Free energy of a sixteen-vertex model on the square lattice

Each edge of the infinite square lattice is empty (0) or carries a bond (1). A vertex has Boltzmann weight 3 with no bond or two bonds in line; 1 with one bond; 2 with two bonds at a right angle or four bonds; and is otherwise forbidden. Bound κ = lim Z^(1/N), where Z sums these weights on a rectangle of N vertices, with the outgoing edges free. The free energy per vertex is −kT ln κ.

Bounds are rounded outwards (lower ones down, upper ones up), and the gaps between them come from the printed numbers.

Let λₙ and μₙ be the growth factors of Z per row on an open strip and on a cylinder, with rows of n vertices. Building Z column by column instead uses a matrix S that is symmetric, because the weights are mirror symmetric. Rayleigh's principle for S, with half of a strip as trial vector, gives κ^(n−m) ≥ λₙ/λₘ for even m < n, and tr Sⁿ gives κⁿ ≤ μₙ for even n (Calkin–Wilf).

Each growth factor is the top eigenvalue of a transfer matrix T, in which a row stands for the n edges that lead to the next. Rows equivalent under spatial symmetry form one class. Entry (i, j) sums the weights of all rows of class j that can follow one of class i. Rows that are forbidden, or that nothing can follow, are left out.

With no vertices a row is one free edge, so λ₀ = 2.
Strip of 1, on 0, 1: T = [8 5; 5 5], so λ₁ = (13 + √109)/2 ≈ 11.720.
Strip of 2, on 00, 01, 11: T = [32 40 13; 20 33 13; 13 26 13] has the characteristic factor x³ − 78x² + 594x − 455, so λ₂ ≈ 69.554.
Cylinder of 2, joined both ways round, on 00, 01, 11: T = [20 14 9; 7 24 3; 9 6 13] has the characteristic factor x³ − 57x² + 855x − 3418, so μ₂ ≈ 35.767.
Strip of 3, on 000, 001, 010, 011, 101, 111: T = [128 160 80 104 51 33; 80 131 52 85 51 33; 80 104 80 104 33 35; 52 85 52 87 33 35; 51 102 33 66 51 33; 33 66 35 70 33 35] maps (58, 44, 44, 34, 33, 26) to (24061, 18123, 18271, 14001, 13683, 10737), so 14001/34 ≤ λ₃ ≤ 18271/44. Numerically, λ₃ ≈ 413.40.
Cylinder of 3, on 000, 001, 011, 111: T = [72 102 93 13; 34 112 51 23; 31 51 85 9; 13 69 27 35] maps (17, 13, 10, 8) to (3584, 2728, 2112, 1668), so 1668/8 ≤ μ₃ ≤ 2112/10. Numerically, μ₃ ≈ 210.37.
Strip of 4, on 0000, 0001, 0010, 0011, 0101, 0110, 0111, 1001, 1011, 1111: T = [512 640 640 416 408 208 264 202 262 85; 320 522 412 339 335 132 217 202 262 85; 320 412 528 340 336 208 272 131 220 87; 208 339 340 293 267 140 227 131 220 87; 204 335 336 267 289 132 219 131 220 87; 208 264 416 280 264 208 280 85 174 97; 132 217 272 227 219 140 237 85 174 97; 202 404 262 262 262 85 170 202 262 85; 131 262 220 220 220 87 174 131 220 87; 85 170 174 174 174 97 194 85 174 97] maps (9, 7, 7, 5, 5, 5, 4, 5, 4, 3) to (22097, 16629, 16764, 12829, 12645, 12924, 9901, 12518, 9680, 7586), so 16629/7 ≤ λ₄ ≤ 12924/5. Numerically, λ₄ ≈ 2457.5.
Cylinder of 4, on 0000, 0001, 0011, 0101, 0111, 1111: T = [272 592 456 226 236 49; 148 521 298 148 288 35; 114 298 341 158 176 61; 113 296 316 178 172 57; 59 288 176 86 284 27; 49 140 244 114 108 97] maps (22, 17, 13, 13, 10, 8) to (27666, 21071, 16309, 16116, 12656, 9968), so 21071/17 ≤ μ₄ ≤ 12656/10. Numerically, μ₄ ≈ 1249.1.

Each eigenvalue lies between a Rayleigh quotient and the largest ratio (Tv)ᵢ/vᵢ of a positive vector (Collatz–Wielandt), and what follows uses those enclosures unrounded, or the exact values. The table takes the best m, and gives the least gap so far in ln κ over the estimated entropy, Δ ≈ 1.05 per vertex.
n | m | κ ≥ | κ ≤ | gap/Δ | time
1 | 0 | 5.8600 | – | – | <0.01 s
2 | 0 | 5.8971 | 5.9806 | 1.3% | <0.01 s
3 | 2 | 5.9435 | – | 0.59% | <0.01 s
4 | 2 | 5.94411 | 5.94501 | 0.014% | <0.01 s
5 | 4 | 5.94477 | – | 0.0038% | <0.01 s
6 | 4 | 5.944780 | 5.944792 | 0.00019% | <0.01 s
7 | 6 | 5.9447892 | – | 4.5×10⁻⁵% | <0.01 s
8 | 6 | 5.944789303 | 5.944789447 | 2.3×10⁻⁶% | <0.01 s
9 | 8 | 5.944789427 | – | 3.2×10⁻⁷% | <0.01 s

The trial vector may also weight the states 0, 1 along each side of the strip: (4, 3) lifts √(λ₂/λ₀) from 5.89719 to 5.94418, and (4, 3) lifts √(λ₄/λ₂) from 5.9441165 to 5.9447814.

Altogether 5.944789427 ≤ κ ≤ 5.944789447, so 1.7825151093 ≤ ln κ ≤ 1.7825151127. With all weights raised to the powers 1 ∓ 0.0002, μ₈ gives κ ≤ 5.943924098 and κ ≤ 5.945654963. As ln κ is convex in that power, chords to κ ≥ 5.944789427 bound its slope, the mean log weight per vertex: 0.727857 ≤ ⟨ln w⟩ ≤ 0.727926. So the entropy has 1.054589 ≤ ln κ − ⟨ln w⟩ ≤ 1.054659.